Ground-space overlaps and the gap of a 4-state chain with a matrix-product ground state

On an infinite chain with the states |0⟩, |1⟩, |2⟩, |3⟩, Ω has amplitudes ⋯A(s₁)A(s₂)⋯, where
A(0) = [[1,1], [−1,1]]
A(1) = [[1,−1], [−1,−1]]
A(2) = [[0,1], [1,1]]
A(3) = [[1,0], [1,1]]
In H = Σhᵢ, each h projects 2 adjacent sites on the kernel of their density matrix in Ω. Bound the bulk gap Δ.

All bounds are rounded outwards (lower ones down, upper ones up). Percentages come from the printed bounds.

The entries of A(s₁)A(s₂) give the 2-site states that occur in Ω:
(1,1): |02⟩ + 2|03⟩ + 2|10⟩ + 2|11⟩ − |12⟩ − |20⟩ − |21⟩ + |22⟩ + |23⟩ + |30⟩ + |31⟩ + |33⟩
(1,2): 2|00⟩ − 2|01⟩ + 2|02⟩ + |03⟩ − |13⟩ + |20⟩ − |21⟩ + |22⟩ + |23⟩ + |30⟩ − |31⟩ + |32⟩
(2,1): −2|00⟩ − 2|01⟩ + |02⟩ − |12⟩ − 2|13⟩ + |22⟩ + 2|23⟩ + |32⟩ + 2|33⟩
(2,2): |03⟩ − 2|10⟩ + 2|11⟩ − 2|12⟩ − |13⟩ + 2|20⟩ − 2|21⟩ + 2|22⟩ + |23⟩ + 2|30⟩ − 2|31⟩ + 2|32⟩ + |33⟩
They span 4 of 16 dimensions. Products of length 1 span all 2×2 matrices and 2 sites have exactly 4 zero-energy states. So on any longer stretch those differ only by their end indices, and Ω is the infinite chain's only one.

Lower bounds. Let εₘ be the least nonzero level of m consecutive terms with open ends. Terms more than 1 apart commute, so their products are ≥ 0, and ‖h‖ ≤ 1. Squaring the block and adding its translates, as Knabe did, then gives Δ ≥ (mεₘ − 1)/(m − 1), which no length below makes positive. Gosset and Mozgunov's weights j(m + 1 − j) on the terms give (25/21)(ε₄ − 1/5) at m = 4. A semidefinite program also finds a γ for which H² − γH splits into positive m-term pieces and positive distant products, so Δ ≥ γ.
m | largest matrix | εₘ ≥ | Gosset–Mozgunov | unknowns in the program | γ | seconds
2 | 64 | 0.2744 | none | 78 | 0.00572 | 0.05
3 | 256 | 0.2342 | none | 1830 | 0.167 | 5
4 | 1024 | 0.2078 | 0.00928 | – | not run | 1

The transfer map E(X) = ΣA(s)XA(s)ᵀ is [[3,0,0,3], [−1,1,1,3], [−1,1,1,3], [4,2,2,4]] on X₁₁,X₁₂,X₂₁,X₂₂. From (x + 2)x(x − 3)(x − 8) = 0 its top eigenvalue is λ = 8, with left eigenvector L = [[2,1], [1,3]] and right R = [[3,2], [2,5]]. The next in modulus is 3, so the correlation length is 1.02.

Inner products of n-site ground states are entries of Eⁿ:
E²: [[21,6,6,21], [7,8,8,15], [7,8,8,15], [24,12,12,40]]
E³: [[135,54,54,183], [65,46,46,129], [65,46,46,129], [208,104,104,304]]
E⁴: [[1029,474,474,1461], [619,350,350,987], [619,350,350,987], [1632,816,816,2464]]
E⁵: [[7983,3870,3870,11775], [5105,2674,2674,7905], [5105,2674,2674,7905], [13120,6560,6560,19648]]
They fix δ = ‖G_XY G_YZ − G_XYZ‖, where G projects on the zero-energy states of adjacent stretches X, Y, Z. Following Fannes, Nachtergaele and Werner, cover the chain by blocks XY of m terms, s = |X| = |Z| sites apart. Each is at least εₘ(1 − G), and those projectors add up to an operator with gap at least 1 − 2δ. Averaging over the s placements gives Δ ≥ (s/m)εₘ(1 − 2δ):
2+1+2 sites: δ ≤ 0.68, no bound
2+2+2 sites: δ ≤ 0.25, Δ ≥ (2/3)·0.2342·0.5 ≥ 0.0780
3+2+3 sites: δ ≤ 0.2, Δ ≥ (3/4)·0.2078·0.6 ≥ 0.0935
Nachtergaele's martingale method instead sorts an excitation by the leftmost site Z at which it leaves the ground space. If YZ has n sites and m terms, X is infinite and δ√n < 1, then Δ ≥ εₘ(1 − δ√n)²/m:
∞+2+1 sites: δ ≤ 0.203, δ√3 ≤ 0.352, Δ ≥ 0.2744·0.648²/2 ≥ 0.0576
∞+3+1 sites: δ ≤ 0.091, δ√4 ≤ 0.182, Δ ≥ 0.2342·0.818²/3 ≥ 0.0522
∞+4+1 sites: δ ≤ 0.0336, δ√5 ≤ 0.076, Δ ≥ 0.2078·0.924²/4 ≥ 0.0443

One site has density matrix [[40,−26,35,27], [−26,48,−51,−41], [35,−51,60,52], [27,−41,52,52]]/200. A single mode Σₓe^(ikx)(Oₓ − ⟨O⟩)Ω is orthogonal to Ω, so Δ is at most its energy f/S, where f and S are the Fourier sums over all x of ⟨O₀†HOₓ⟩ and of the connected Cₓ = ⟨O₀†Oₓ⟩. Cₓ and S come from unrounded values. The 9 best distinct bounds from the |s⟩⟨t|, with k the best multiple of π/2 or π/3 for each O:
O | ⟨O⟩ | C₀, C₁, C₂ | f | k | S | Δ ≤
|0⟩⟨0| | 1/5 | 4/25, −1/400, 1/100 | 0.1863 + 0.01236 cos k | π | 61/330 | 0.941
|0⟩⟨1| | −13/100 | 0.223, −69/10000, 0.00654 | 0.1855 − 0.004698 cos k | π | 0.2517 | 0.756
|0⟩⟨2| | 7/40 | 431/1600, −1/400, 29/6400 | 0.21924 + 0.0048946 cos k | π | 0.28617 | 0.750
|0⟩⟨3| | 27/200 | 0.242, 187/5000, 0.000447 | 0.1753 + 0.02893 cos k | 0 | 0.3179 | 0.643
|1⟩⟨0| | −13/100 | 0.183, −69/10000, 0.00654 | 0.253 − 0.0109 cos k | π | 559/2640 | 1.25
|1⟩⟨3| | −41/200 | 0.218, 47/20000, 0.00962 | 0.343 − 0.00607 cos k | 0 | 0.249 | 1.36
|3⟩⟨0| | 27/200 | 0.182, 187/5000, 0.000447 | 0.267 + 0.0588 cos k | 0 | 806/3125 | 1.27
|3⟩⟨1| | −41/200 | 0.198, 47/20000, 0.00962 | 0.310 + 0.00563 cos k | 0 | 0.229 | 1.38
|3⟩⟨3| | 13/50 | 481/2500, −0.00698, 0.00263 | 0.320 + 0.00911 cos k | π | 117/550 | 1.47
Optimizing a plane wave of one tensor that replaces the A's on 1, 2, 3, 4 sites (12, 48, 192, 768 parameters, 5 s) gives Δ ≤ 0.232, 0.223, 0.222, 0.222 at k = 0.

So 0.167 ≤ Δ ≤ 0.222, a width of 25% of the upper bound. Overlapping blocks reach 42% of the upper bound, and the martingale method 26%.